13 strictly correlated electrons in a super-Gaussian dot

In the continuous plane, 13 electrons have a density ρ ∝ exp(−r³). Pairs at distance d repel with w = 1/√(d² + 1). V is the least mean repulsion of any plan, a joint distribution of the 13 positions with density ρ.

Bounds on V are rounded outwards (lower ones down, upper ones up), and percentages come from the printed numbers.

A first bound uses only ∫r²ρ ≈ 13·0.659 ≈ 8.57. As Σ_{i<j} d² = 13Σ|r_i|² − |Σr_i|², the mean d² of the 78 pairs is at most (1/6)·8.57 ≈ 1.43, and since w is falling and convex in d², V is at least 78 times w at that d²: V ≥ 50.0.

Upper bounds. The mean number N(r) within r is 1, 2, … at r = 0.264, 0.377, 0.466, 0.544, 0.617, 0.687, 0.757, 0.830, 0.907, 0.993, 1.10, 1.24. Cut ρ into 2600 thin annuli of equal weight, deal them into 200 equally likely configurations, optimize each one's angles and rotate it at random. Placing electrons at N(r) = t, 1 + t, 2 + t, … for 0 < t < 1 gives V ≤ 53.9085, the zigzag t, 2 − t, 2 + t, 4 − t, 4 + t, … gives 53.8921, and annealing the deal gives 53.8913 (8 s).

Lower bounds. Suppose w ≥ g = u(r) + u(r′) + Σ_{l≤L} K_l(r, r′) cos lθ at all radii and mutual angles θ, where each kernel K_l is positive semidefinite. Summed over all pairs and self-pairs, its term is a sum of squared multipole moments, which average at least those of ρ (zero for l > 0). So V ≥ 12∫ρu + ½∬ρρK₀ − ½Σ∫ρK_l(r, r). A semidefinite program finds g in 20 radial splines, and interval arithmetic checks it everywhere, lowering it slightly where needed. Gaps to the best plan are relative to its repulsion:
L | unknowns | V ≥ | gap | time | g at r = r′ = 0.72
0 | 210 | 44.9775 | 17% | 4 s | 0.570
1 | 420 | 52.2181 | 3.1% | 8 s | 0.700 + 0.166 cos θ
2 | 630 | 53.5452 | 0.64% | 9 s | 0.731 + 0.195 cos θ + 0.034 cos 2θ
3 | 840 | 53.8190 | 0.13% | 9 s | 0.738 + 0.202 cos θ + 0.040 cos 2θ + 0.008 cos 3θ
4 | 1050 | 53.8748 | 0.031% | 9 s | 0.740 + 0.204 cos θ + 0.042 cos 2θ + 0.009 cos 3θ + 0.002 cos 4θ
6 | 1470 | 53.8847 | 0.012% | 12 s | 0.740 + 0.204 cos θ + 0.042 cos 2θ + 0.010 cos 3θ + 0.002 cos 4θ + 0.001 cos 5θ
8 | 1890 | 53.8849 | 0.012% | 12 s | 0.740 + 0.204 cos θ + 0.042 cos 2θ + 0.010 cos 3θ + 0.002 cos 4θ + 0.001 cos 5θ
Terms of g under 0.0005 in size are left out.

So 53.8849 ≤ V ≤ 53.8913. What follows is uncertified.

The bound's derivative approximates the Kantorovich potential v = δV/δρ; a trap −v would balance the repulsion. The last three columns are averages over the best plan, for an electron at r and for the count within r:
r | N(r) | ρ | v − v(1.5) | outward force | distance to nearest neighbour | count's variance
0.12 | 0.21 | 4.6 | 3.22 | 0.51 | 0.38 | 0.2
0.2 | 0.57 | 4.5 | 3.17 | 0.85 | 0.40 | 0.2
0.37 | 1.93 | 4.4 | 2.96 | 1.5 | 0.41 | 0.3
0.48 | 3.18 | 4.1 | 2.77 | 1.9 | 0.37 | 0.2
0.58 | 4.49 | 3.8 | 2.57 | 2.2 | 0.40 | 0.4
0.68 | 5.90 | 3.3 | 2.33 | 2.5 | 0.43 | 0.5
0.77 | 7.18 | 2.9 | 2.10 | 2.7 | 0.39 | 0.4
0.86 | 8.41 | 2.4 | 1.85 | 2.9 | 0.44 | 0.3
0.97 | 9.75 | 1.8 | 1.53 | 3.0 | 0.57 | 0.5
1.1 | 11.03 | 1.2 | 1.14 | 3.0 | 0.70 | 0.3
1.3 | 12.26 | 0.51 | 0.551 | 2.9 | 0.90 | 0.2
1.5 | 12.80 | 0.16 | 0 | 2.6 | 1.1 | 0.2

How closely the rounded series for g follow w at r = r′ = 0.72 (rounded and not yet lowered, they can slightly exceed it):
θ | w | L = 1 | L = 2 | L = 4 | L = 8
15° | 0.983 | 0.860 | 0.949 | 0.981 | 0.982
30° | 0.937 | 0.844 | 0.917 | 0.937 | 0.936
45° | 0.876 | 0.817 | 0.869 | 0.876 | 0.874
60° | 0.812 | 0.783 | 0.812 | 0.811 | 0.811
75° | 0.752 | 0.743 | 0.752 | 0.751 | 0.751
90° | 0.701 | 0.700 | 0.697 | 0.700 | 0.700
105° | 0.659 | 0.657 | 0.651 | 0.658 | 0.658
120° | 0.626 | 0.617 | 0.617 | 0.625 | 0.626
150° | 0.584 | 0.556 | 0.579 | 0.583 | 0.584
180° | 0.570 | 0.534 | 0.570 | 0.571 | 0.569

Each program's dual is a relaxed pair distribution. In any plan 13 + 2⟨Σ_{i<j} cos lθ⟩ is a mean square, but these distributions need to keep it nonnegative only for l ≤ L:
l | L = 1 | L = 2 | L = 4 | L = 8 | plan
1 | 0.5 | 0.3 | 0.2 | 0.2 | 0.1
2 | −137 | 1.7 | 0.5 | 0.6 | 0.4
3 | 49 | −124 | 4 | 4 | 4
4 | 148 | 60 | 2.5 | 1.2 | 2.0
5 | −43 | 34 | −69 | 4 | 5
6 | −101 | 121 | 68 | 10 | 9